Certified correlations of the spin-1 XXZ chain

Each site n ∈ ℤ has a spin Sₙ of length 1 (ħ = 1), and

H = Σₙ [SˣₙSˣₙ₊₁ + SʸₙSʸₙ₊₁ + 3 SᶻₙSᶻₙ₊₁].

Bound the mean of O = SˣₙSˣₙ₊₂ + SʸₙSʸₙ₊₂, averaged over n, in every ground state, and then other correlations.

Bounds, including those on probabilities, are rounded outwards (lower ones down, upper ones up). Widths and probabilities come from the printed bounds.

The spectrum of O runs from about −1.414 to about 1.414. A matrix-product state of bond dimension χ = 32 has energy at most U = −3.1127 per site. A ground state of H is a trial state for H + tΣₙO, so if that operator's energy is at least L(t), then t⟨O⟩ ≥ L(t) − U.

For t = 0.5, that operator is the sum of the translates of

K = 0.2 (Sˣ₁Sˣ₂ + Sʸ₁Sʸ₂) + 0.3 (Sˣ₂Sˣ₃ + Sʸ₂Sʸ₃) + 0.3 (Sˣ₃Sˣ₄ + Sʸ₃Sʸ₄) + 0.2 (Sˣ₄Sˣ₅ + Sʸ₄Sʸ₅) + 0.05 Sᶻ₁Sᶻ₂ + 1.45 Sᶻ₂Sᶻ₃ + 1.45 Sᶻ₃Sᶻ₄ + 0.05 Sᶻ₄Sᶻ₅ + 0.25 (Sˣ₁Sˣ₃ + Sʸ₁Sʸ₃) + 0.25 (Sˣ₃Sˣ₅ + Sʸ₃Sʸ₅).

The lowest sectors of K begin at −3.092 for total Sᶻ = 0, −3.1043 for ±1 and −2.985 for ±2. So ⟨O⟩ ≥ (−3.105 + 3.1127)/0.5 ≥ 0.015.

For t = −0.25, take

K = 0.15 (Sˣ₁Sˣ₂ + Sʸ₁Sʸ₂) + 0.35 (Sˣ₂Sˣ₃ + Sʸ₂Sʸ₃) + 0.35 (Sˣ₃Sˣ₄ + Sʸ₃Sʸ₄) + 0.15 (Sˣ₄Sˣ₅ + Sʸ₄Sʸ₅) + 0.05 Sᶻ₁Sᶻ₂ + 1.45 Sᶻ₂Sᶻ₃ + 1.45 Sᶻ₃Sᶻ₄ + 0.05 Sᶻ₄Sᶻ₅ − 0.2 (Sˣ₁Sˣ₃ + Sʸ₁Sʸ₃) + 0.15 (Sˣ₂Sˣ₄ + Sʸ₂Sʸ₄) − 0.2 (Sˣ₃Sˣ₅ + Sʸ₃Sʸ₅).

The lowest sectors of K begin at −3.122 for total Sᶻ = 0, −3.124 for ±1 and −3.009 for ±2. So ⟨O⟩ ≤ (−3.124 + 3.1127)/(−0.25) ≤ 0.046.

Averaged over translations, any state's density matrix on S₁…S₅ has equal marginals on its first and last four spins. Minimizing the energy over all such matrices, at round values of t picked with hindsight from the optimization below, gives:

t | L(t) | ⟨O⟩
−0.5 | −3.134 | ≤ 0.043
−0.2 | −3.1207 | ≤ 0.040
−0.1 | −3.1174 | ≤ 0.047
0.2 | −3.1091 | ≥ 0.018
0.5 | −3.103 | ≥ 0.019
1 | −3.097 | ≥ 0.015

With t optimized for each side, and shown rounded, the interval closes as follows. Each row rests on separate certificates, which are not printed. Widths are fractions of the operator's spectral range.

cluster | L(0) | best t (lower, upper) | ⟨O⟩ | width | time
S₁S₂S₃ | −3.138 | 1.5, −0.55 | −0.001 to 0.124 | 4.4% | 0.1 s
S₁…S₄ | −3.125 | 2.2, −0.4258 | −0.001 to 0.114 | 4.1% | 0.2 s
S₁…S₅ | −3.1144 | 0.41, −0.28 | 0.020 to 0.040 | 0.71% | 0.8 s

Without any U, S₁…S₅ allows −1.216 to 1.216; with U = −2.99999 (χ = 1), −0.043 to 0.178; with U = −3.1115 (χ = 2), 0.017 to 0.043.

The same method bounds other means. The last two columns, from the density matrix that gives L(0) and from the trial state, are uncertified.

operator | spectral range | proved on S₁…S₅ | width | at L(0) | trial state
SˣₙSˣₙ₊₁ + SʸₙSʸₙ₊₁ | 2.828 | −0.267 to −0.207 | 2.1% | −0.237 | −0.229
SᶻₙSᶻₙ₊₁ | 2 | −0.969 to −0.948 | 1.1% | −0.959 | −0.961
(Sᶻₙ)² | 1 | 0.966 to 0.980 | 1.4% | 0.973 | 0.975
SᶻₙSᶻₙ₊₂ | 2 | 0.930 to 0.958 | 1.4% | 0.945 | 0.948
SˣₙSˣₙ₊₂ + SʸₙSʸₙ₊₂ | 2.828 | 0.020 to 0.040 | 0.71% | 0.029 | 0.027
SᶻₙSᶻₙ₊₃ | 2 | −0.958 to −0.930 | 1.4% | −0.945 | −0.948
SˣₙSˣₙ₊₃ + SʸₙSʸₙ₊₃ | 2.828 | −0.042 to 0.016 | 2.1% | −0.009 | −0.006

These averages over n have consequences. The spin Sₙ has z component 0 with mean probability 2.0 to 3.4%. The sign of ⟨SˣₙSˣₙ₊₃ + SʸₙSʸₙ₊₃⟩ stays open.